A random-field ferromagnet on the square bilayer, repeating every 18 sites

The infinite square bilayer consists of the integer points (x, y, z) with z = 0 or 1, with metric R² = x² + y² + z². Spins σ = ±1 have H = −Σ J σσ′ − Σ η σ, with bonds on the pairs at R² = 1. The couplings have periods (3,0,0) and (0,3,0). A cell's sites are a (0,0,0), b (1,0,0), c (2,0,0), d (0,1,0), e (1,1,0), f (2,1,0), g (0,2,0), h (1,2,0), i (2,2,0), j (0,0,1), k (1,0,1), l (2,0,1), m (0,1,1), n (1,1,1), o (2,1,1), p (0,2,1), q (1,2,1), r (2,2,1). Two letters name a bond, which may cross into the next cell. Unless listed, J = 1 and η = 0.

Sample 1: η = −1 on n, o, r; η = 1 on b; η = −2 on d; η = −3 on m; η = 3 on l; η = −4 on e, j; η = 4 on a; η = 5 on f, g, h, k.
Sample 2: η = −1 on h, i, l; η = 2 on k, q; η = 3 on n; η = −4 on f; η = −5 on p; η = 5 on o, r.
Sample 3: η = −1 on b; η = −2 on p; η = 2 on d, f, l; η = −3 on o; η = 4 on a, g, i, k; η = −5 on e; η = 5 on c, j.
Sample 4: η = −2 on o; η = −3 on d; η = 3 on p; η = −4 on i; η = 4 on n; η = −5 on a, g, j.

Bound each sample's ground-state energy per cell, E₀, over all configurations of the infinite lattice.

Per cell, E = −S + 2W, where S is the sum of the strengths |J| and |η|, and W is that sum over the broken (positive) terms. A path of bonds between opposite fields, written [a…b], must break a bond or an end's field. If such paths are weighted so that those through each term add to at most its strength, their total weight is at most W. Those tried here repeat no letter and have at most 6 terms.

Sample 1 has S = 89. Its shortest candidates have 3 terms ([ad], [aj], [be], [df], [dg], [ef], [eh], [fo], [jk], [jl], [kn], [lo], [lr]), and the best weights give W ≥ 11. Breaking aj, be, ef, eh, jk, jl, kn, lr, d, o in every cell (a single letter is a field) would pay for these, but gives [ade] no break. Allowing up to 4, 5 terms (66, 287 candidates) gives 15, 16.
The certificate puts weight 1 on [ad], [aj], [be], [df], [eh], [ef], [fo], [jk], [jl], [lr], [edg], [gpm], [knm], [kqn], [lom], [hqpj]. So E₀ ≥ −89 + 2·16 = −57.
Setting σ = +1 on the whole cell breaks d, e, j, m, n, o, r, so W = 16 and E₀ = −57. The shortest paths proved 69% of W.

Sample 2 has S = 74. Its shortest candidates have 3 terms ([fo], [hq], [ir], [kl], [lo], [lr], [pq], [pr]), and the best weights give W ≥ 6. Breaking fo, hq, ir, pq, pr, l in every cell would pay for these, but gives [fen] no break. Allowing up to 4, 5 terms (37, 145 candidates) gives 10, 12.
The certificate puts weight 1 on [fo], [ir], [lo], [pq], [pr], [fen], [hbk], [kjp], [omp], [fclr], [fdmn], [pghq]. So E₀ ≥ −74 + 2·12 = −50.
Setting σ = +1 on the whole cell breaks f, h, i, l, p, so W = 12 and E₀ = −50. The shortest paths proved 50% of W.

Sample 3 has S = 88. Its shortest candidates have 3 terms ([ab], [bc], [bk], [de], [ef], [fo], [gp], [jp], [lo]), and the best weights give W ≥ 7. Breaking de, ef, fo, gp, jp, lo, b in every cell would pay for these, but gives [abe] no break. Allowing up to 4 terms (57 candidates) gives 11.
The certificate puts weight 1 on [ab], [de], [ef], [fo], [gp], [jp], [lo], [dmo], [ehg], [ebk], [enk]. So E₀ ≥ −88 + 2·11 = −66.
Setting σ = +1 on the whole cell breaks b, e, o, p, so W = 11 and E₀ = −66. The shortest paths proved 64% of W.

Sample 4 has S = 76. Its shortest candidates have 3 terms ([gp], [jp], [no]), and the best weights give W ≥ 3. Breaking gp, jp, no in every cell would pay for these, but gives [den] no break. Allowing up to 4 terms (17 candidates) gives 7.
The certificate puts weight 1 on [gp], [jp], [no], [den], [dmn], [jkn], [orp]. So E₀ ≥ −76 + 2·7 = −62.
Setting σ = −1 on the whole cell breaks n, p, so W = 7 and E₀ = −62. The shortest paths proved 43% of W.

All this took 0.2 s, with the cell's paths already listed.